10 repelling beads joined by 12 springs

Classical beads a to j move in three dimensions. Each of the springs ab, bc, be, bg, cd, de, dg, dj, ef, ei, fg, gh has the energy r²/2, and each of the 45 pairs of beads adds 1/r, r being their distance. Springs can cross. Enclose the lowest energy E₀.

Bounds are rounded outwards (lower ones down, upper ones up), the best c down, and energies in other dimensions up. Gaps come from the printed bounds.

For any w > 0, 1/r ≥ m(w) − wr²/2 with m = (3/2)w^(1/3), and equality at w = 1/r³. Giving each pair a weight w leaves Σ m(w) plus a quadratic form in the positions, with the matrix Ω = L − L(w), where L is the springs' graph Laplacian and L(w) that of the weights. So Ω ⪰ 0 proves E₀ ≥ Σ m(w).

Equal weights. The degrees are 1, 4, 2, 4, 4, 2, 4, 1, 1, 1, and det(λ − L) = λ(λ² − 5λ + 3)²(λ² − 5λ + 5)(λ³ − 9λ² + 17λ − 8). Its lowest nonzero root, 0.6972, must cover the eigenvalue 10w of L(w), so w = 0.06972 and E₀ ≥ 27.78.

Paths. There are 12, 18, 13, 2 pairs at graph distances D = 1, 2, 3, 4. Try w = c/D³. By Cauchy–Schwarz a pair's r² is at most D times the sum of r² along a shortest path, so it loads each spring there by c/D², shared equally among such paths. The loads, divided by c, are
be bg de dg: 1 + (11/3)/4 + (43/12)/9 + (2/3)/16 = 2.3565
ab dj ei gh: 1 + 3/4 + 4/9 + 1/16 = 2.2569
bc cd ef fg: 1 + (7/3)/4 + (13/6)/9 + (1/3)/16 = 1.8449
Loads up to 1 keep Ω ⪰ 0, so c ≈ 0.4244. The unrounded c gives m ≈ 1.1272, 0.5636, 0.3757, 0.2818 and E₀ ≥ 29.11. Testing Ω directly allows c = 0.5263, for 31.28.

Free weights. E is convex in the Gram matrix of the beads, so its minimum in 9 dimensions is easy to find, and its unrounded distances give the best w, here rounded down.
pairs | D | r | w | m
ab dj ei gh | 1 | 1.370 | 0.389 | 1.0950
bc cd ef fg | 1 | 1.238 | 0.526 | 1.2108
be bg de dg | 1 | 1.429 | 0.342 | 1.0490
ac cj fh fi | 2 | 2.171 | 0.0976 | 0.6906
ae ag bh bi dh di ej gj | 2 | 2.607 | 0.0564 | 0.5752
bd eg | 2 | 1.652 | 0.221 | 0.9069
bf ce cg df | 2 | 1.930 | 0.139 | 0.7770
ad bj eh gi | 3 | 2.980 | 0.0377 | 0.5030
af ch ci fj | 3 | 3.052 | 0.0351 | 0.4911
ah ai hj ij | 3 | 3.458 | 0.0241 | 0.4333
cf | 3 | 2.667 | 0.0527 | 0.5624
aj hi | 4 | 4.239 | 0.0131 | 0.3536
Ω has the diagonal 0.267, 1.891, 0.352, 1.891, 1.891, 0.352, 1.891, 0.267, 0.267, 0.267, and exact elimination finds only the positive pivots 0.267, 0.490, 0.188, 1.11, 0.861, 0.06, 0.08, 0.001, 0.001. So E₀ ≥ 32.684. Weights of 14 digits (<0.01 s) give 32.701716, and with the best of 150 descents in 3D,
32.701716 ≤ E₀ ≤ 32.701717.

Relative to the upper bound, the gap is 15% with equal weights, 11% with paths, 4.3% with the best c and under 0.0001% with free weights. The relaxed optimum spans 3 dimensions (numerically), with Σx² = 10.4, 10.4, 7.20 along its principal axes. The best energies found in 1D (43.1750) and in 2D (33.4856) obey the same bound.